Which excitation classes a density-matrix bound needs: KSH with K–S–H at 165°, (4e, 5o)

The model geometry is Cs, with these bond lengths in Å: K–S 2.82; S–H 1.35. Angle: H–S–K 96°. From there the angle K–S–H is set to 165°. H is the Coulomb Hamiltonian of 4 electrons in the 5 natural orbitals of a ¹A′ CASSCF/def2-SVP solution, with 16 inner orbitals (13 a′, 3 a″) kept full. This finite model is defined by its integrals in double precision, and its lower bounds say nothing about the continuum.

Orbitals (Cs labels; main atomic weights; outer means beyond the valence shells):
1 (a″): S 3pπ
2 (a′): on S; S 3p 84%, S 3s 12%
3 (a′): partly outer
4 (a″), 5 (a′): outer S d

The determinant Φ with occupations |22000⟩ lies at −997.0951 hartree. E is H's lowest singlet eigenvalue, in millihartree (mEh) from there, and −E will be called the correlation energy. If operators are sorted by whether each index is filled or empty in Φ, which classes tighten the lower bound?

Energy bounds are rounded outwards (lower ones down, upper ones up). The gaps and percentages that follow come from the printed numbers.

⟨H⟩ is linear in the one- and two-electron density matrices (the moments), so its minimum under conditions that every state obeys is a lower bound, here certified in interval arithmetic. The minimizing moments are called the optimum. With annihilators a, occupations n = a†a and their total N, ⟨B†B⟩ ≥ 0 for any linear combination B of monomials aa (D), a†a† (Q) or a†a (G). For aaa (T1) or a†aa (T2), the three-electron terms cancel in ⟨B†B + BB†⟩ ≥ 0. The moments are spin-invariant, and obey the sum rules ⟨X(N − 4)⟩ = ⟨XS_z⟩ = 0 for X = 1 or a†a.

Full CI (28 ¹A′ functions) gives a state Ψ with the leading weights |22000⟩ 0.981, |20200⟩ 0.0050, |11110⟩ 0.0038, |02002⟩ 0.0035, |11011⟩ 0.0030, |02020⟩ 0.0015 and occupations 1.983, 1.980, 0.014, 0.012, 0.011. Ψ proves E ≤ −32.4663 and is numerically exact, so a lower bound's gap to that is its own slack. DQG gives E ≥ −33.677 in 0.06 s, a gap of 1.2107 mEh, or 3.7% of the correlation energy.

Write o for an annihilator on the filled orbitals 1 and 2, and v for one on the empty 3, 4 and 5. The column Φ has ⟨B†B⟩, or ⟨B†B + BB†⟩, in Φ for a monomial B on distinct spin orbitals. Moments are uncertified. Barring one class of monomials from the B of DQG gives:
class | monomials | Φ | E ≥ without it | factor on the gap
oo (D) | C(4,2) = 6 | 1 | −35.90 | ×2.84
ov (D) | 4×6 = 24 | 0 | −36.08 | ×2.98
vv (D) | C(6,2) = 15 | 0 | −36.23 | ×3.11
o†o† (Q) | C(4,2) = 6 | 0 | −34.75 | ×1.89
o†v† (Q) | 4×6 = 24 | 0 | −33.679 | ×1.00
v†v† (Q) | C(6,2) = 15 | 1 | −34.75 | ×1.89
o†o (G) | 4×4 = 16 | 0 | −35.04 | ×2.13
o†v (G) | 4×6 = 24 | 0 | −66.2 | ×27.9
v†o (G) | 6×4 = 24 | 1 | −65.7 | ×27.4
v†v (G) | 6×6 = 36 | 0 | −35.06 | ×2.14

Without vv, the optimum violates D, for example on orbitals 2 [on S] and 3 [partly outer]. Take B₁ = a₂↓a₂↑ and B₂ = a₃↓a₃↑.
rounded mean of | Ψ | optimum
B₁†B₁ = n₂↑n₂↓ | 0.987 | 0.986
B₂†B₂ = n₃↑n₃↓ | 0.005 | 0.003
B₁†B₂ = a†₂↑a†₂↓a₃↓a₃↑ | −0.070 | −0.078
In the last column the cross term's size exceeds the Cauchy–Schwarz limit √(0.986×0.003) = 0.054. For B = B₁ + 9B₂, ⟨B†B⟩ = 0.986 + 81×0.003 − 18×0.078 = −0.175, against 0.132 in Ψ.

Without v†v†, the optimum violates Q, for example on orbitals 2 [on S], 3 [partly outer] and 4 [outer S d]. Take B₁ = a†₄↑a†₄↓, B₂ = a†₃↑a†₃↓ and B₃ = a†₂↑a†₂↓.
rounded mean of | Ψ | optimum
B₁†B₁ = (1−n₄↑)(1−n₄↓) = 1 − n₄↑ − n₄↓ + n₄↑n₄↓ | 0.9904 | 0.9910
B₂†B₂ = (1−n₃↑)(1−n₃↓) = 1 − n₃↑ − n₃↓ + n₃↑n₃↓ | 0.9909 | 0.9906
B₃†B₃ = (1−n₂↑)(1−n₂↓) = 1 − n₂↑ − n₂↓ + n₂↑n₂↓ | 0.0065 | 0.0060
B₁†B₂ = a₄↓a₄↑a†₃↑a†₃↓ = a†₃↑a†₃↓a₄↓a₄↑ | 0.0029 | 0.0045
B₁†B₃ = a₄↓a₄↑a†₂↑a†₂↓ = a†₂↑a†₂↓a₄↓a₄↑ | −0.0351 | −0.0408
B₂†B₃ = a₃↓a₃↑a†₂↑a†₂↓ = a†₂↑a†₂↓a₃↓a₃↑ | −0.0702 | −0.0799
For B = B₁ + B₂ + 16B₃, the last column gives ⟨B†B⟩ = 0.9910 + 0.9906 + 256×0.0060 + 2×0.0045 − 32×0.0408 − 32×0.0799 = −0.3358, against 0.2815 in Ψ.

Without o†v, the optimum violates G, for example on orbitals 1 [S 3pπ], 2 [on S], 3 [partly outer] and 4 [outer S d]. Take B₁ = a†₄↓a₁↓, B₂ = a†₃↓a₂↓ and B₃ = a†₂↑a₃↑.
rounded mean of | Ψ | optimum
B₁†B₁ = n₁↓(1−n₄↓) = n₁↓ − n₁↓n₄↓ | 0.989 | 0.979
B₂†B₂ = n₂↓(1−n₃↓) = n₂↓ − n₂↓n₃↓ | 0.990 | 0.978
B₃†B₃ = (1−n₂↑)n₃↑ = n₃↑ − n₂↑n₃↑ | 0.007 | 0.015
B₁†B₂ = a†₁↓a₄↓a†₃↓a₂↓ = −a†₁↓a†₃↓a₄↓a₂↓ | −0.004 | 0.000
B₁†B₃ = a†₁↓a₄↓a†₂↑a₃↑ = −a†₁↓a†₂↑a₄↓a₃↑ | 0.035 | 0.113
B₂†B₃ = a†₂↓a₃↓a†₂↑a₃↑ = a†₂↑a†₂↓a₃↓a₃↑ | −0.070 | −0.115
For B = B₁ − B₂ − 7B₃, the last column gives ⟨B†B⟩ = 0.979 + 0.978 + 49×0.015 − 2×0.000 − 14×0.113 − 14×0.115 = −0.500, against 0.860 in Ψ.

Now add one three-index class to DQG. An eigenvalue is the least value of a condition's mean square over B with coefficients of norm 1, here at the DQG optimum (– if above −10⁻⁵).
class | monomials | Φ | eigenvalue | E ≥ | gap closed
ooo (T1) | C(4,3) = 4 | 1 | – | −33.677 | 0%
oov (T1) | C(4,2)×6 = 36 | 0 | −0.00034 | −33.633 | 3.6%
ovv (T1) | 4×C(6,2) = 60 | 0 | −0.00071 | −33.487 | 16%
vvv (T1) | C(6,3) = 20 | 1 | – | −33.677 | 0%
o†oo (T2) | 4×C(4,2) = 24 | 0 | – | −33.677 | 0%
o†ov (T2) | 4×4×6 = 96 | 0 | −0.00049 | −33.610 | 5.5%
o†vv (T2) | 4×C(6,2) = 60 | 1 | – | −33.677 | 0%
v†oo (T2) | 6×C(4,2) = 36 | 1 | – | −33.677 | 0%
v†ov (T2) | 6×4×6 = 144 | 0 | −0.0010 | −32.936 | 61%
v†vv (T2) | 6×C(6,2) = 90 | 0 | – | −33.677 | 0%

Within v†ov, the DQG optimum violates T2, for example on orbitals 1 [S 3pπ] and 5 [outer S d]. For B = a†₅↓a₅↑a₁↑ (braces are anticommutators), {B†, B} = n₁↑n₅↑(1−n₅↓) + (1−n₁↑)(1−n₅↑)n₅↓ = n₅↓ + n₁↑n₅↑ − n₁↑n₅↓ − n₅↑n₅↓ has the mean 0.0001 in Ψ, but −0.0005 in that optimum. Alone, this inequality gives E ≥ −33.628, closing 4.0% of the gap.

Two classes in the same B also bring their cross terms. The best six of the 21 pairs within T1 or T2:
pair | their separate shares | E ≥ | gap closed
o†vv with v†ov | 0% and 61% | −32.709 | 80%
o†oo with v†ov | 0% and 61% | −32.767 | 75%
o†ov with v†vv | 5.5% and 0% | −32.790 | 73%
o†ov with v†ov | 5.5% and 61% | −32.846 | 69%
oov with vvv | 3.6% and 0% | −32.846 | 69%
v†ov with v†vv | 61% and 0% | −32.900 | 64%

Across o†vv and v†ov, the DQG optimum violates T2, for example on orbitals 1 [S 3pπ], 2 [on S], 3 [partly outer] and 4, 5 [outer S d]. Take B₁ = a†₂↓a₅↑a₄↑, B₂ = a†₅↓a₃↑a₁↑ and B₃ = a†₃↓a₅↑a₁↑, with {B₁†, B₂} = 0.
rounded mean of | Ψ | DQG
{B₁†, B₁} = (1−n₂↓)n₄↑n₅↑ + n₂↓(1−n₄↑)(1−n₅↑) = n₂↓ − n₂↓n₄↑ − n₂↓n₅↑ + n₄↑n₅↑ | 0.9829 | 0.9832
{B₂†, B₂} = n₁↑n₃↑(1−n₅↓) + (1−n₁↑)(1−n₃↑)n₅↓ | 0.0097 | 0.0093
{B₃†, B₃} = n₁↑(1−n₃↓)n₅↑ + (1−n₁↑)n₃↓(1−n₅↑) | 0.0016 | 0.0014
{B₁†, B₃} = [n₅↑ + (1−n₅↑)]a†₃↓a†₄↑a₂↓a₁↑ = a†₃↓a†₄↑a₂↓a₁↑ | −0.0351 | −0.0344
{B₂†, B₃} = −[n₁↑ + (1−n₁↑)]a†₃↑a†₃↓a₅↓a₅↑ = −a†₃↑a†₃↓a₅↓a₅↑ | −0.0016 | −0.0028
For B = B₁ + 6B₂ + 20B₃, the last column gives ⟨B†B + BB†⟩ = 0.9832 + 36×0.0093 + 400×0.0014 − 40×0.0344 − 240×0.0028 = −0.1700, against 0.1841 in Ψ. Alone, this 3×3 block gives E ≥ −33.649, closing 2.3% of the gap.

Across o†oo and v†ov, the DQG optimum violates T2, for example on orbitals 1 [S 3pπ], 2 [on S], 3 [partly outer] and 4, 5 [outer S d]. Take B₁ = a†₄↓a₅↑a₂↑, B₂ = a†₂↓a₂↑a₁↑ and B₃ = a†₄↓a₃↑a₂↑.
rounded mean of | Ψ | DQG
{B₁†, B₁} = n₂↑(1−n₄↓)n₅↑ + (1−n₂↑)n₄↓(1−n₅↑) = n₄↓ − n₂↑n₄↓ + n₂↑n₅↑ − n₄↓n₅↑ | 0.00607 | 0.00569
{B₂†, B₂} = n₁↑n₂↑(1−n₂↓) + (1−n₁↑)(1−n₂↑)n₂↓ | 0.00227 | 0.00208
{B₃†, B₃} = n₂↑n₃↑(1−n₄↓) + (1−n₂↑)(1−n₃↑)n₄↓ | 0.00144 | 0.00128
{B₁†, B₂} = −[n₂↑ + (1−n₂↑)]a†₂↓a†₅↑a₄↓a₁↑ = −a†₂↓a†₅↑a₄↓a₁↑ | −0.00228 | −0.00266
{B₁†, B₃} = [n₂↑(1−n₄↓) − (1−n₂↑)n₄↓]a†₅↑a₃↑ = (n₂↑ − n₄↓)a†₅↑a₃↑ | 0.00055 | 0.00047
{B₂†, B₃} = −[n₂↑ + (1−n₂↑)]a†₁↑a†₄↓a₃↑a₂↓ = −a†₁↑a†₄↓a₃↑a₂↓ | 0.00072 | 0.00120
For B = B₁ + 2B₂ − 2B₃, the last column gives ⟨B†B + BB†⟩ = 0.00569 + 4×0.00208 + 4×0.00128 − 4×0.00266 − 4×0.00047 − 8×0.00120 = −0.00299, against 0.00383 in Ψ. Alone, this 3×3 block gives E ≥ −33.620, closing 4.7% of the gap.

From the best pair, classes are added according to the eigenvalue that they expose at the last optimum.
added | eigenvalue | spin-adapted operators | E ≥ | gap over −E | DQG gap closed | seconds
o†vv, v†ov | −0.0016 | 78 | −32.709 | 0.75% | 80% | 0.1
o†ov | −0.00010 | 114 | −32.6450 | 0.55% | 85% | 0.2
v†vv | −0.00010 | 150 | −32.5897 | 0.38% | 90% | 0.2
o†oo | −0.00007 | 160 | −32.4867 | 0.063% | 98% | 0.2
v†oo | −0.00002 | 175 | −32.4744 | 0.025% | 99.3% | 0.3
ooo, oov, ovv, vvv | not calculated | 225 | −32.4731 | 0.021% | 99.4% | 0.3

With 35% of the operators, o†vv and v†ov bring 80% of what all of T1 and T2 bring.